The transverse-field Ising model on a 7-site fragment of the face-centred cubic lattice, at Γ = 1

With Pauli matrices on 7 sites, H = C − Γ Σ Xᵢ and C = Σ J ZᵢZⱼ over 9 bonds:
J = 2 on 1–2, 2–3, 2–4, 4–6, 5–6, 6–7
J = 1 on 1–3, 3–4
J = −1 on 5–7
Bound the lowest energy E₀.

Bounds are rounded outwards (lower ones down, upper ones up), and the values g(b) are rounded down before they are summed. Errors come from the printed bounds.

C is least, −11, in 4 configurations, such as {2,6} down, which frustrates 1–3, 3–4. So −11 − 7×1 = −18 ≤ E₀ ≤ −11. Give each site half of its bonds' energy, of size at most ½Σ|J|. Xᵢ anticommutes with that, so E₀ ≥ −3×√(1² + 1.5²) − √(1² + 2²) − √(1² + 2.5²) − 2×√(1² + 3²) ≥ −16.662. That ignores frustration. Sharing out only 0.5C, and bounding the rest by C's minimum, E₀ ≥ −0.5×11 − 3×√(1² + 0.75²) − √(1² + 1²) − √(1² + 1.25²) − 2×√(1² + 1.5²) ≥ −15.871.

No off-diagonal element is positive, so E₀ ≥ min Hψ/ψ over configurations, for any ψ > 0 (Barta). Take ψ = r^(C/2) with r = 0.73. If flipping site i raises C by 2bᵢ, then Hψ/ψ = Σ g(bᵢ) with g(b) = −b/2 − 0.73ᵇ, which is at least −3.152 at b = 6, −2.708 at 5, −2.284 at 4, −1.89 at 3, −1.533 at 2, −1.23 at 1, −1 at 0, −0.87 at −1, −0.877 at −2, −1.071 at −3, −1.522 at −4, −2.324 at −5, −3.608 at −6. The worst configuration at each value of C:
C | configurations | down spins of the worst | Hψ/ψ
−11 | 4 | {2,6} | 2g(6) + 3g(3) + g(1) + g(0) ≥ −14.204
−9 | 4 | {1,2,6} | g(6) + 3g(3) + 2g(2) + g(−1) ≥ −12.758
−7 | 6 | {3,6} | g(6) + g(4) + 2g(3) + g(1) + g(−1) + g(−2) ≥ −12.193
−5 | 16 | {1,2,3,6} | g(6) + g(5) + 2g(3) + 2g(−2) + g(−3) ≥ −12.465
−3 | 14 | {1,2,4,6} | g(4) + 2g(3) + g(2) + g(−1) + g(−2) + g(−3) ≥ −10.415
−1 | 20 | {2,3,4,6} | 3g(3) + g(2) + 2g(−2) + g(−5) ≥ −11.281
1 | 24 | {6} | g(6) + 2g(3) + g(−1) + g(−3) + g(−4) + g(−6) ≥ −14.003
3 | 12 | {1,3} | 2g(2) + g(1) + 2g(−1) + g(−3) + g(−6) ≥ −10.715
5 | 12 | {1,2,3,4,6} | 2g(3) + g(2) + g(−3) + g(−4) + g(−5) + g(−6) ≥ −13.838
7 | 8 | {1} | g(3) + 2g(−1) + 2g(−2) + g(−5) + g(−6) ≥ −11.316
9 | 2 | {1,2,3,4} | 3g(−1) + g(−2) + g(−3) + g(−4) + g(−6) ≥ −9.688
11 | 4 | {5} | g(1) + g(−2) + 2g(−3) + g(−4) + g(−5) + g(−6) ≥ −11.703
13 | 2 | {} | 2g(−1) + g(−3) + g(−4) + g(−5) + 2g(−6) ≥ −13.873
So Barta's bound is E₀ ≥ −14.204.

The eigenvector certifies −13.03209 ≤ E₀ ≤ −13.03208. It has mean X ≈ 0.44, and weight ≈ 0.79 on the 4 minima of C. Optimized Barta and Rayleigh bounds, with sizes counted after symmetry, and errors from that upper end relative to the 2.03208 that it gains below −11:
  log ψ ∝ C (1 parameter): −14.186 (57%) and −12.640 (19%)
  a weight per bond (8 parameters): −13.470 (22%) and −12.786 (12%)
  + ZᵢZⱼ at distance 2 (12 parameters): −13.218 (9.1%) and −12.960 (3.5%)
  + all ZᵢZⱼ (16 parameters): −13.147 (5.7%) and −13.003 (1.4%)
  + any function of each bᵢ (19 parameters): −13.087 (2.7%) and −13.015 (0.84%)
Minimizing ⟨H⟩ subject only to ⟨O†O⟩ ≥ 0 needs no enumeration. It gives −13.395 (18%; 54 moments) with O spanned by 1 and single Paulis, −13.369 (17%; 103 moments) with bond ZZ too and −13.0416 (0.47%; 491 moments, 0.1 s) with all bond strings.

The two simple lower bounds at other fields, each retuned, with wC shared out among the sites and the rest bounded by C's minimum:
Γ | w | anticommutation ≥ | r | Barta ≥ | E₀ ≤
0.25 | 0.1 | −12.23 | 0.57 | −11.55 | −11.31
3 | 1 | −26.06 | 0.8635 | −24.88 | −23.20
10 | 1 | −71.73 | 0.9524 | −71.37 | −70.66